Quantum energy of scalar vibrations on a two-dimensional net with coordination 5, 6 and 8 at T = 1/8

The infinite net has sites A, B, C and D in each cell (r₁,r₂). The bonds are A–A(0,1), A–B, A–B(−1,0), A–C, A–D(−1,−1), B–B(0,1), B–C, B–C(0,−1), B–D, B–D(0,−1), C–D, C–D(−1,0) and their translates, where a bare letter means cell 0. Each site has one displacement u, with mass 1 on A, C, D and 2 on B. Bonds have energy ½κ(u − u′)², with κ = 1 on every bond. With ħ and Boltzmann's constant 1, bound W, the excess of the quantum over the classical mean energy per mode.

Bounds are rounded outwards (lower ones down, upper ones up), and the gaps between them come from the printed numbers.

W is the mean of g = T(y coth y − 1), y = 4√x, over the eigenvalues x = ω² of D, the matrix of force constants with each row divided by the mass of its site. As a sum of 2Tx/(x + ν²) over Matsubara frequencies ν, g(x) has derivatives of alternating sign. The absolute entries of D map the site weights (5, 2, 3, 3) to (50, 21, 30, 30), at most 21/2 times as much, so x ≤ 21/2.

Site A has two springs to mass 2 and four springs to mass 1, so Dᵢᵢ = 6 and (D²)ᵢᵢ = 6² + 2×1/2 + 4×1 = 41.
Site B has two springs to mass 2 and six springs to mass 1, so Dᵢᵢ = 4 and (D²)ᵢᵢ = 4² + 2×1/4 + 6×1/2 = 39/2.
Each of the two sites C and D has two springs to mass 2 and three springs to mass 1, so Dᵢᵢ = 5 and (D²)ᵢᵢ = 5² + 2×1/2 + 3×1 = 29.

For k = 0, 1, …, the moments mₖ = ⟨xᵏ⟩ begin 1, 5, 237/8, 767/4, 42315/32, 153375/16, 4629237/64, 18034449/32. The means of (21/2 − x)xᵏ begin 11/2, 183/8, 1909/16, 22113/32, 275115/64, 1812513/64.

A Gauss, Radau or Lobatto rule replaces the spectrum by a few weighted nodes with the same moments up to order K, fixing none, one or both ends of x's range as nodes. The others are the roots of a polynomial that is orthogonal under the weight which vanishes at those ends. The rule integrates a Hermite interpolant of g, whose remainder has one sign, so rules with a node at 0 give lower bounds and the others upper bounds.
K = 1: Lobatto gives (11/21) g(0) + (10/21) g(21/2), so W ≥ 0.711.
   Gauss gives g(5), so W ≤ 0.994.
K = 2: Radau gives (37/237) g(0) + (200/237) g(237/40), so W ≥ 0.921.
   Radau gives (242/279) g(183/44) + (37/279) g(21/2) ≈ 0.7760 + 0.1983, so W ≤ 0.975.
K = 3: Lobatto gives 0.1061 g(0) + 0.8300 g(1909/366) + 0.06391 g(21/2) ≈ 0 + 0.8440 + 0.0956, so W ≥ 0.939.
   Gauss, from the roots of 296x² − 2792x + 5191, gives 0.4346 g(2.547) + 0.5654 g(6.885) ≈ 0.2925 + 0.6711, so W ≤ 0.964.
K = 4: Radau, from the roots of 20764x² − 238368x + 616031, gives 0.06384 g(0) + 0.5712 g(3.929) + 0.36494 g(7.5506) ≈ 0 + 0.4947 + 0.4558, so W ≥ 0.950.
   Radau, from the roots of 17018x² − 137139x + 201199, gives 0.3010 g(1.929) + 0.66815 g(6.1297) + 0.03084 g(21/2) ≈ 0.1714 + 0.7436 + 0.0461, so W ≤ 0.962.
K = 5: Lobatto, from the roots of 804796x² − 8132328x + 18104883, gives 0.05035 g(0) + 0.435364 g(3.31153) + 0.49686 g(6.7933) + 0.01743 g(21/2) ≈ 0 + 0.34171 + 0.58540 + 0.02606, so W ≥ 0.9531.
   Gauss, from the roots of 314596x³ − 4506496x² + 17775297x − 15695324, gives 0.17526 g(1.2379) + 0.60583 g(4.9577) + 0.21891 g(8.1291) ≈ 0.07562 + 0.59874 + 0.28471, so W ≤ 0.9591.

Gaps are relative to the last row's midpoint, W ≈ 0.957, and some odd K are skipped.
K | W ≥ | W ≤ | gap/W
6 | 0.9557 | 0.9586 | 0.30%
7 | 0.9563 | 0.9581 | 0.19%
8 | 0.95692 | 0.95786 | 0.098%
10 | 0.95727 | 0.95760 | 0.034%
12 | 0.95739 | 0.95751 | 0.013%
14 | 0.957431 | 0.957472 | 0.0043%
16 | 0.957445 | 0.957460 | 0.0016%
18 | 0.9574497 | 0.9574548 | 0.00053%
20 | 0.9574514 | 0.9574533 | 0.00020%
These rules and 20 exact moments took 0.2 s. The Wigner–Kirkwood series begins 10/3 − 316/15 + 196352/945 − 103168/45 ≈ −2103, with growing terms. Over a range of T, K = 8 gives:
T | W ≥ | W ≤
1/2 | 0.625622 | 0.625623
1/4 | 0.836032 | 0.836101
1/8 | 0.95692 | 0.95786
1/16 | 1.0181 | 1.0203
1/32 | 1.0487 | 1.0515

Taking diagonal elements on B alone, with moments 1, 4, 39/2, 104, 4739/8, 7177/2, …, bounds its kinetic energy per coordinate: 0.4806405 ≤ ⟨p²/2m⟩ ≤ 0.4806417, where classically it is 1/16.